Weighted clusters for the mixed-spin (1/2, 1) Heisenberg model on a partly triangle-decorated Shastry–Sutherland lattice, J = (0.5, 1, 0.5, 0.6)

Spins 1/2 (A sites) and 1 (B sites) sit on the infinite Shastry–Sutherland lattice with an extra site joined to both ends of each bond of one kind. Its 2D cell has twelve sites (A1 to A4, B1 to B8), and A2(0,1) is A2 shifted by (0,1) cells. Each cell's 26 bonds form four symmetry classes:
class 1, J₁ = 0.5: A1–A2, A1–A2(0,1), A1–A4, A1–A4(−1,0), A2–A3, A2–A3(−1,0), A3–A4, A3–A4(0,−1) (original bonds, making a connected net)
class 2, J₂ = 1: A1–B3(−1,0), A1–B8(0,1), A2–B1, A2–B4, A3–B2, A3–B5, A4–B6, A4–B7 (making three-site paths)
class 3, J₃ = 0.5: A1–B1, A1–B6, A2–B2(−1,0), A2–B8, A3–B4, A3–B7, A4–B3, A4–B5(0,1) (making three-site paths)
class 4, J₄ = 0.6: A1–A3(−1,1), A2–A4 (original bonds, making dimers)
H = Σ J Sᵢ·Sⱼ counts each bond once, with ħ = 1. Bound the ground-state energy per site, e.

Bounds are rounded outwards (lower ones down, upper ones up). Gaps and percentages come from the printed numbers.

Let c₁, c₂, c₃, c₄ be the means of ⟨S·S⟩ over each class. Then e = (1/3)c₁ + (2/3)c₂ + (1/3)c₃ + 0.1 c₄. Adding angular momenta shows 2c₁ + 2c₂ ≥ −2 on a four-arm star (A1, A2, A4, B3(−1,0), B8(0,1)), 2c₂ + 2c₃ ≥ −5/2 on a four-arm star (A1, B1, B6, B3(−1,0), B8(0,1)) and 2c₂ + 2c₃ + c₄ ≥ −11/4 on a five-arm star (A1, A3(−1,1), B1, B6, B3(−1,0), B8(0,1)). Multiplying by 1/6, 1/15 and 0.1 and summing gives e ≥ −0.7750.

Any state bounds e from above. These repeat a unit along the given cell vectors, perhaps with commuting or disjoint gates on top, so that interval arithmetic can evaluate them on the infinite lattice.
optimized unit | repeated by | e ≤
24 unentangled spins | (1,0) (0,2) | −0.4084
24 spins with 52 commuting gates exp(−iθSᶻSᶻ), one a bond, in local axes | (1,0) (0,2) | −0.5622
four 6-site clusters | (1,1) (1,−1) | −0.5570
two 6-site clusters joined by four 3-site gates | (1,0) (0,1) | −0.5707

For Anderson's cluster bound, spread one cell's total couplings, 4 for c₁, 8 for c₂, 4 for c₃ and 1.2 for c₄, over the matching terms in a cluster, to make an operator W. Averaged over its symmetry copies, ⟨W⟩ = 12e in the ground state, so e ≥ λ/12 for its lowest eigenvalue λ. The weights can be tuned, and other terms added with weights that cancel over equivalent places, since neither changes that average. These are six of 48 clusters tried with tuned weights, each the best trade-off of bound and simplicity in its size range, except V, picked as a weaker contrast:
I, B1 with its two neighbours and two further sites: B1, A2, A1, A4, B4
II, B1 with its two neighbours and three further sites: B1, A2, A1, A4, B6, B4
III, a class-2 bond with seven of its eight neighbours: A1, B3(−1,0), A4(−1,0), A3(−1,1), A2(0,1), B8(0,1), B1, A2, A4
IV, A1 with its nine neighbours: A1, A3(−1,1), A2(0,1), A4(−1,0), B3(−1,0), B8(0,1), A2, A4, B1, B6
V, a class-4 bond with eight of its 14 neighbours: A1, A3(−1,1), A2, A4, A2(−1,1), A4(−1,1), B1, B6, B4(−1,1), B7(−1,1)
VI, a class-4 bond with ten of its 14 neighbours: A1, A3(−1,1), A2(0,1), A4(−1,0), B3(−1,0), B8(0,1), B2(−1,1), B5(−1,1), A2, A4, A2(−1,1), A4(−1,1)

The table has certified lower bounds on e, with the number of free weights in brackets. The gap is from a row's best bound to the best trial state's energy, relative to that energy's magnitude, 0.5707.
cluster | sites | bonds by class | equal weights | tuned weights | added pair terms | added four-site terms | gap | seconds
I | 5 | 2+2+1+1 | −0.8253 | −0.7381 (2) | −0.7246 (3) | −0.7244 (4) | 27% | <0.1
II | 6 | 2+3+2+1 | −0.7278 | −0.6805 (4) | −0.6761 (6) | −0.6758 (13) | 18% | 0.1
III | 9 | 6+3+3+2 | −0.8023 | −0.6115 (10) | −0.6001 (18) | −0.5954 (120) | 4.3% | 6
IV | 10 | 6+4+4+2 | −0.7789 | −0.5987 (5) | −0.5882 (6) | −0.5851 (9) | 2.5% | 1
V | 10 | 4+4+4+3 | −0.8364 | −0.8330 (1) | none free | none free | 46% | 0.3
VI | 12 | 8+4+4+3 | −0.7464 | −0.6678 (2) | none free | not run | 17% | 1
On IV, tuned weights close 87% of the gap from −0.7789, added pair terms 5.0% and added four-site terms 1.5%. The 9 sites of III beat the 10 of V by 0.2376.

Number the sites of IV from 1 to 10. Each row's terms share its weight evenly.
for | terms | equal weight | mean in a ground state of that W | tuned weight
c₁ | 1–3, 1–4 | 4/3 | 0.210 | 2.55
c₁ | 1–7, 1–8 | 4/3 | 0.093 | 1.95
c₁ | 2–3, 2–4 | 4/3 | −0.344 | −0.5
c₂ | 1–5, 1–6 | 4 | −0.681 | 7.32
c₂ | 7–9, 8–10 | 4 | −0.997 | 0.68
c₃ | 1–9, 1–10 | 2 | −0.355 | 2.9
c₃ | 3–6, 4–5 | 2 | −0.867 | 1.1
c₄ | 1–2 | 0.6 | −0.217 | 1.1
c₄ | 7–8 | 0.6 | −0.011 | 0.1
Equal weights let c₂ be −0.997 on 7–9 but −0.681 on the equivalent 1–5. Tuning gives these two terms the weights 0.34 and 3.7, and both means become −0.705 in a mixture of the tuned W's lowest states. For total Sᶻ = 3, 4, 5, 6, 7, W's lowest levels are −7.1869, −7.1869, −7.1869, −7.0695, 7.3000, and no other sector goes below the least of them. With these rounded weights, interval Cholesky factorization proves W ≥ −7.1870, so e ≥ −0.5990. The table's −0.5987 comes from a separate certificate, with the weights tuned to seven decimals.

That optimum still tells apart operators that the lattice makes equivalent. Added terms equalize the set below.
added terms | mean beforehand | weight
S·S on 2–5, 2–6 | 0.330 | 0.46
S·S on 7–10, 8–9 | −0.020 | −0.46
The nine earlier weights are now 2.84, 1.06, 0.1, 7.39, 0.61, 2.99, 1.01, 1.28, −0.08. With this rounding, W ≥ −7.0601, so e ≥ −0.5884, a gain of 0.0106. The table's −0.5882 comes from a separate certificate, with the weights tuned to seven decimals.

The best lower bound is the table's entry for IV with added four-site terms, whose certificate isn't printed. So −0.5851 ≤ e ≤ −0.5707, which is 0.1623 to 0.1767 below the unentangled state's −0.4084.
uncertified mean | optimum of cluster IV | best trial state | difference × coefficient in e
c₁ | 0.0633 | 0.1199 | 0.0189
c₂ | −0.7052 | −0.7172 | −0.0080
c₃ | −0.3798 | −0.4284 | −0.0162
c₄ | −0.0940 | 0.1028 | 0.0197
The last column adds up to 0.0144, which is cluster IV's gap.

Retuning cluster IV, without added terms, at other values of J₁ gives these bounds, beside its uncertified means:
J₁ | e ≥ | c₁ | c₂ | c₃ | c₄
−0.1 | −0.6471 | 0.16 | −0.70 | −0.49 | −0.05
0.1 | −0.6273 | 0.14 | −0.70 | −0.47 | −0.10
0.3 | −0.6110 | 0.11 | −0.71 | −0.44 | −0.15
0.7 | −0.5917 | 0.04 | −0.70 | −0.36 | −0.21
0.9 | −0.5892 | 0.002 | −0.69 | −0.32 | −0.22
1.3 | −0.5996 | −0.09 | −0.65 | −0.20 | −0.19
Used as a trial state at another J₁, the original ground state has energy e + ((2/3)c₁)(J₁ − 0.5), which can't be below that row's bound. Since e ≤ −0.5707, J₁ = 1.3 gives c₁ ≥ (−0.5996 + 0.5707)/(8/15) ≥ −0.055 and J₁ = −0.1 gives c₁ ≤ (−0.6471 + 0.5707)/(−0.4) ≤ 0.191.